Is there a gap in a qutrit chain with the moves 01 ↔ 10, 02 ↔ 20 and 12 ↔ 21?

Each site of an infinite chain has the states |0⟩, |1⟩, |2⟩, and H = Σhᵢ, where hᵢ acts on 2 consecutive sites as P₁ + P₂ + P₃ + (1/2)P₄, with orthogonal projectors on
P₁: |01⟩ + 3|10⟩
P₂: |02⟩ − 2|20⟩
P₃: 3|12⟩ − |21⟩
P₄: the span of |11⟩, |22⟩
Bound Δ, the infimum of the positive spectrum over all finite defects and domain walls between zero-energy states.

All bounds are rounded outwards (lower ones down, upper ones up). The percentage width comes from the printed bounds, as does the percentage after “at least”, which is rounded down.

The moves conserve the counts N(1) and N(2). Up to period 3, the repeating pattern on which no term acts is 0.

Upper bounds. H maps a finite defect in such patterns only to other shapes and positions of it, and any positive level among these is at least Δ (z is the Bloch phase per step, tried at ±1). A search of hundreds of defects for low levels gave these examples:
- …000 1 000… only hops, in steps of 1. On it 10H = 10 + 3z + 3z⁻¹. At z = −1 this is 2/5.
- …000 2 000… only hops, in steps of 1. On it 5H = 5 − 2z − 2z⁻¹. At z = 1 this is 1/5.

On 3 sites, h₁+h₂ splits the strings on which it acts into connected classes:
001 010 100: [[1,3,0], [3,10,3], [0,3,9]]/10, eigenvalues 0, 7/10, 13/10
002 020 200: [[1,−2,0], [−2,5,−2], [0,−2,4]]/5, eigenvalues 0, 3/5, 7/5
011 101 110 (and 2 more with this spectrum): [[6,3,0], [3,10,3], [0,3,14]]/10, characteristic polynomial (x − 1)(50x² − 100x + 33), eigenvalues (10 − √34)/10, 1, (10 + √34)/10
012 021 102 120 201 210: [[10,−3,3,0,0,0], [−3,3,0,0,−4,0], [3,0,11,−4,0,0], [0,0,−4,17,0,−3], [0,−4,0,0,9,3], [0,0,0,−3,3,10]]/10, eigenvalues 0, 7/10 (×2), 13/10 (×2), 2
022 202 220: [[7,−4,0], [−4,10,−4], [0,−4,13]]/10, characteristic polynomial (x − 1)(100x² − 200x + 59), eigenvalues (10 − √41)/10, 1, (10 + √41)/10
111 (and 1 more with this spectrum): 1

A short certificate, checked exactly, is M = {h₁,h₂} + ΣᵢΣ_P aᵢ(P) g(P) Pᵢ ≥ 0, where h = Σg(P) P:
projector | g | a₁, a₂ | g − Σa
P₁ | 1 | 0.4, 0.41 | 0.19
P₂ | 1 | 0.42, 0.39 | 0.19
P₃ | 1 | 0.22, 0.59 | 0.19
P₄ | 1/2 | 0.08, 0.23 | 0.19
The anticommutators have total weight 1 at distance 1, as in H², and farther terms commute and have products ≥ 0. So the translates of M add up to at most H² − 0.19H, and Δ ≥ 0.19.

Lower bounds. Let εₘ be the least nonzero level of m consecutive terms with open ends. Terms more than 1 apart commute, so their products are ≥ 0, and ‖h‖ ≤ 1. Squaring the block and adding its translates, as Knabe did, then gives Δ ≥ (mεₘ − 1)/(m − 1). Gosset and Mozgunov's weights j(m + 1 − j) on the terms give (28/27)(ε₆ − 3/28) at m = 6. More flexibly, a semidefinite program makes Σᵢⱼhᵢhⱼ/(m − |i − j|) − γΣhᵢ/m + Y⊗1 − 1⊗Y ≥ 0 on the block, where Y acts on the excited states of m − 1 terms, within each class of strings that they connect. Over all translates Y cancels and only distant products are missing, so H² ≥ γH and Δ ≥ γ.
m | largest matrix | εₘ ≥ | in the class of | Knabe | Gosset–Mozgunov | unknowns in Y | γ | seconds
2 | 6 | 0.3596 | 022 | none | none | 5 | 0.199967 | 0.03
3 | 12 | 0.3014 | 0022 | none | 0.00194 | 47 | 0.199999 | 0.05
4 | 30 | 0.2711 | 00022 | 0.0281 | 0.0846 | – | not run | 0.01
5 | 90 | 0.2498 | 000122 | 0.0622 | 0.116 | – | not run | 0.03
6 | 210 | 0.2369 | 0000122 | 0.0842 | 0.134 | – | not run | 0.1

What mattered at m = 3. Each version of that inequality is limited by a worst block state (uncertified), whose products at distance 0, 1, … add up to about the best γ, in units of its energy. With Y = 0 it has 17, 42, 41% of its energy on successive terms, whereas Y forces equal shares.
version | % of its energy in the leading parts of h | products by distance | γ
Y = 0 | P₄: 54, P₂: 46 | 0.728, −0.621, 0.0001 | 0.106
no products beyond distance 1 | P₂: 100 | 1.000, −0.800 | 0.199999
full | P₂: 100 | 1.000, −0.800, ≈0 | 0.199999

So 0.199999 ≤ Δ ≤ 1/5, a width of under 0.001% of the upper bound. The level ε₆ exceeds Δ by at least 18%.